Contact wells on a network of wires

(a) A network has the vertices A, B, C, wires of lengths AB = 1, BC = 1 and AC = 1, and one infinite lead at A and one infinite lead at C. A continuous ψ on it has the energy ∫ψ′² − Σgᵢψ(i)², with g = (3/2, 1/2, 1) at the vertices. Enclose the lowest energy E₀.
(b) As in (a), with g = (3/2, 3/2, 1).
(c) As in (a), with g = (3/2, 2, 1).

Bounds are rounded outwards (lower ones down, upper ones up). Gaps and percentages come from the rounded numbers as printed.

(a) At fixed values v on the wells, the least ∫(ψ′² + κ²ψ²) is κv·Mv. A stretch of length L adds coth κL to M's diagonal at both ends and −1/sinh κL between them, and a half-line adds 1. So E₀ ≥ −κ² exactly when κM − diag g ≥ 0, and as no off-diagonal entry is positive it is enough that κ(Mv)ᵢ ≥ gᵢvᵢ for one positive v. Rational e^κ makes M rational.

κ = ln(11/5) gives (coth, 1/sinh) = (73/48, 55/48) for L = 1. With v = (6, 6, 5),
  (559/48) ln(11/5) ≥ 9, as (Mv)₁ = 97/4 − 55/8 − 275/48 = 559/48
  (271/48) ln(11/5) ≥ 3, as (Mv)₂ = −55/8 + 73/4 − 275/48 = 271/48
  (155/24) ln(11/5) ≥ 5, as (Mv)₃ = −55/8 − 55/8 + 485/24 = 155/24
so E₀ ≥ −ln²(11/5) > −0.622.

κ = ln 2 gives (coth, 1/sinh) = (5/3, 4/3) for L = 1. Then v = (1, 1, 1) has Mv = (5/3, 2/3, 5/3), and κv·Mv = (5/3 + 2/3 + 5/3) ln 2 < 3/2 + 1/2 + 1 = Σgv². So E₀ ≤ −ln²2 < −0.480.

So −0.622 ≤ E₀ ≤ −0.480, a gap of 26% of |E₀|. Numerically (uncertified) E₀ ≈ −0.5461. On the same scale the lower bound misses it by 14%, and the upper by 12%.

(b) κ = ln 4 gives (coth, 1/sinh) = (17/15, 8/15) for L = 1. With v = (1, 1, 1),
  (11/5) ln 4 ≥ 3/2, as (Mv)₁ = 49/15 − 8/15 − 8/15 = 11/5
  (6/5) ln 4 ≥ 3/2, as (Mv)₂ = −8/15 + 34/15 − 8/15 = 6/5
  (11/5) ln 4 ≥ 1, as (Mv)₃ = −8/15 − 8/15 + 49/15 = 11/5
so E₀ ≥ −ln²4 > −1.922.

κ = ln(8/3) gives (coth, 1/sinh) = (73/55, 48/55) for L = 1. With v = (5, 7, 4),
  (477/55) ln(8/3) ≥ 15/2, as (Mv)₁ = 201/11 − 336/55 − 192/55 = 477/55
  (118/11) ln(8/3) ≥ 21/2, as (Mv)₂ = −48/11 + 1022/55 − 192/55 = 118/11
  (228/55) ln(8/3) ≥ 4, as (Mv)₃ = −48/11 − 336/55 + 804/55 = 228/55
so E₀ ≥ −ln²(8/3) > −0.963.

κ = ln(5/2) gives (coth, 1/sinh) = (29/21, 20/21) for L = 1. Then v = (1, 2, 1) has Mv = (19/21, 76/21, 19/21), and κv·Mv = (19/21 + 152/21 + 19/21) ln(5/2) < 3/2 + 6 + 1 = Σgv². So E₀ ≤ −ln²(5/2) < −0.839.

So −0.963 ≤ E₀ ≤ −0.839, a gap of 14% of |E₀|. Numerically (uncertified) E₀ ≈ −0.9079. On the same scale the lower bounds −1.922 and −0.963 miss it by 112% and 6.1%, and the upper by 7.6%.

(c) κ = ln 5 gives (coth, 1/sinh) = (13/12, 5/12) for L = 1. With v = (1, 1, 1),
  (7/3) ln 5 ≥ 3/2, as (Mv)₁ = 19/6 − 5/12 − 5/12 = 7/3
  (4/3) ln 5 ≥ 2, as (Mv)₂ = −5/12 + 13/6 − 5/12 = 4/3
  (7/3) ln 5 ≥ 1, as (Mv)₃ = −5/12 − 5/12 + 19/6 = 7/3
so E₀ ≥ −ln²5 > −2.591.

κ = ln(10/3) gives (coth, 1/sinh) = (109/91, 60/91) for L = 1. With v = (1, 2, 1),
  (129/91) ln(10/3) ≥ 3/2, as (Mv)₁ = 309/91 − 120/91 − 60/91 = 129/91
  (316/91) ln(10/3) ≥ 4, as (Mv)₂ = −60/91 + 436/91 − 60/91 = 316/91
  (129/91) ln(10/3) ≥ 1, as (Mv)₃ = −60/91 − 120/91 + 309/91 = 129/91
so E₀ ≥ −ln²(10/3) > −1.450.

κ = ln 3 gives (coth, 1/sinh) = (5/4, 3/4) for L = 1. Then v = (1, 2, 1) has Mv = (5/4, 7/2, 5/4), and κv·Mv = (5/4 + 7 + 5/4) ln 3 < 3/2 + 8 + 1 = Σgv². So E₀ ≤ −ln²3 < −1.206.

So −1.450 ≤ E₀ ≤ −1.206, a gap of 20% of |E₀|. Numerically (uncertified) E₀ ≈ −1.2283. On the same scale the lower bounds −2.591 and −1.450 miss it by 111% and 18%, and the upper by 1.8%.